Linear H₄³⁺ along a magnetic field of 4.7e9 T

Nuclei of charges 1, 1, 1 and 1 are fixed on the z axis at −0.12, −0.04, 0.04 and 0.12, at distances r₁, r₂, r₃ and r₄ from the electron. In atomic units the nonrelativistic electron has H = ½(p + A)² − 10000 − 1/r₁ − 1/r₂ − 1/r₃ − 1/r₄, with A = 10000(−y, x, 0), so B = 20000, and the lowest Landau level is at 0. In the 3D continuum, enclose E, the lowest level with L_z = −3.

Bounds, including those on constants and percentages, are rounded outwards (lower ones down, upper ones up), as are the least and greatest depths. Gaps and percentages come from the printed numbers.

A share 0.005 of p²/2 holds the united charge's level n = 4 at −0.5/0.005, and lowers the Landau level by 40000(1 − √0.995) ≈ 100.1, so E ≥ −201.

The Landau level n costs 20000n. Let Vₙ(z) be the attraction's element between levels 0 and n. A unit charge at the origin has V₀ = 100·[(15 − 18ζ² + 12ζ⁴ − 8ζ⁶)g + 30ζ − 16ζ³ + 8ζ⁵]/48, with ζ = 100·|z| and g = √π exp(ζ²) erfc ζ. That peaks at (5/16)√(10000π) ≤ 55.4, where (Vₙ/V₀)² = 1/16, 9/640 and 5/1024 for n = 1, 2, 3, and falls as 1/|z| − 0.0002/|z|³. On n ≥ 1, a computed matrix norm gives 1/r ≤ 0.43n√B, so the attraction uses at most 4·0.43/√20000 ≤ 0.013 of those levels' cost. Completing the square on them puts E between the lowest levels of the 1D wells V₀ (of all the nuclei) and
  W = V₀ + Y/0.987,  Y = Σ Vₙχₙ over all n ≥ 1.
Freezing z gives χₙ = Vₙ/(20000n), and Schur's test allows the smoothed χₙ = (20000n + ½p_z²)⁻¹Vₙ. The table's Y is summed from unrounded Vₙ.
z | axial attraction | V₀ | V₁ | V₂ | frozen Y | smoothed Y
0 | 66.7 | 61.3 | 2.23 | 0.22 | 2.5e-4 | 2.8e-4
0.04 | ∞ | 85.9 | 14.2 | 6.6 | 0.012 | 0.010
0.08 | 63.3 | 58.1 | 2.19 | 0.22 | 2.4e-4 | 2.7e-4
0.12 | ∞ | 77.9 | 14.1 | 6.6 | 0.011 | 0.0097
0.125 | 222 | 74.4 | 12.3 | 5.3 | 0.0084 | 0.0076
0.13 | 121 | 68.1 | 9.00 | 3.2 | 0.0044 | 0.0043
0.14 | 69.4 | 55.3 | 4.24 | 0.96 | 9.2e-4 | 0.0010
0.16 | 41.9 | 39.2 | 1.13 | 0.11 | 6.4e-5 | 7.2e-5
0.22 | 22.3 | 22.1 | 0.118 | 0.0022 | 7.0e-7 | 7.1e-7
0.52 | 7.93 | 7.92 | 0.00341 | 3.9e-6 | 5.8e-10 | 5.8e-10

The nodes of u″ = −q²u, q² = 2(depth + ε), count the levels below ε. Take ε = −57.8 with the frozen W's greatest depth in each step, and ε = −45.5 with V₀'s least. Start from u′(0) = 0, by symmetry, and carry q and u′/u unrounded.
z | greatest | q | final u′/u | least | q | final u′/u
0 to 0.021 | 69.7 | 4.88 | −0.502 | 61.3 | 5.62 | −0.667
0.021 to 0.033 | 81.9 | 6.94 | −1.09 | 69.6 | 6.94 | −1.26
0.033 to 0.048 | 85.9 | 7.50 | −1.97 | 80.1 | 8.32 | −2.34
0.048 to 0.06 | 80.2 | 6.69 | −2.57 | 67.2 | 6.59 | −2.95
0.06 to 0.08 | 67.3 | 4.36 | −3.11 | 58 | 5.00 | −3.67
0.08 to 0.11 | 72.2 | 5.37 | −4.39 | 57.9 | 4.98 | −4.97
0.11 to 0.13 | 78 | 6.36 | −5.71 | 68 | 6.71 | −6.53
0.13 to 0.14 | 68.2 | 4.56 | −6.27 | 55.2 | 4.40 | −7.19
0.14 to 0.16 | 55.4 | 2.19i | −7.06 | 39.1 | 3.58i | −8.10
0.16 to 0.21 | 39.3 | 6.08i | −8.02 | 23.6 | 6.62i | −9.82
Beyond 0.21 the depths 23.8 and 0 add a node if u′/u < −8.25 and −9.54. With 0 and 1 nodes in z > 0, −57.8 ≤ E ≤ −45.5.

With fine steps, and χ₁ to χ_N smoothed and used in the trial f(z)(|0⟩ + Σχₙ|n⟩):
N | lower | upper | gap/binding | seconds
0 | −51.3129 | −51.3079 | 0.0097% | 0.9
1 | −51.3128 | −51.3100 | 0.0055% | 0.8
3 | −51.3127 | −51.3102 | 0.0049% | 0.8
10 | −51.3127 | −51.3102 | 0.0049% | 0.9
Relative gaps use the electron's binding energy at the best upper bound, 51.3102, or about 1400 eV. The adiabatic approximation, which keeps V₀ alone, has its level between −51.3103 and −51.3079. So the fine steps account for a gap of at most 0.0047%, and that approximation misses at most 0.0094% of the binding. The binding energy is overstated 3.9 times by the shared kinetic energy.

The adiabatic state has ⟨V₀⟩ ≈ 61.3 and √⟨z²⟩ ≈ 0.114 (uncertified), and rms distance from the axis √(8/20000) ≈ 0.0200.

At spacing R the nuclei repel with (13/3)/R:
R | E from | to | total from | to
0.02 | −70.287 | −70.283 | 146.379 | 146.384
0.04 | −63.388 | −63.384 | 44.945 | 44.950
0.06 | −56.850 | −56.846 | 15.372 | 15.377
0.08 | −51.313 | −51.310 | 2.853 | 2.857
0.12 | −42.904 | −42.900 | −6.793 | −6.788
0.16 | −36.979 | −36.976 | −9.896 | −9.892
0.32 | −24.619 | −24.616 | −11.078 | −11.074
These points don't bracket a minimum. A lone H with L_z = −3 has its lowest level between −10.500 and −10.498, so at R = 0.32 the ion lies at least 0.574 below that and distant bare nuclei. The loss of a single nucleus isn't tested.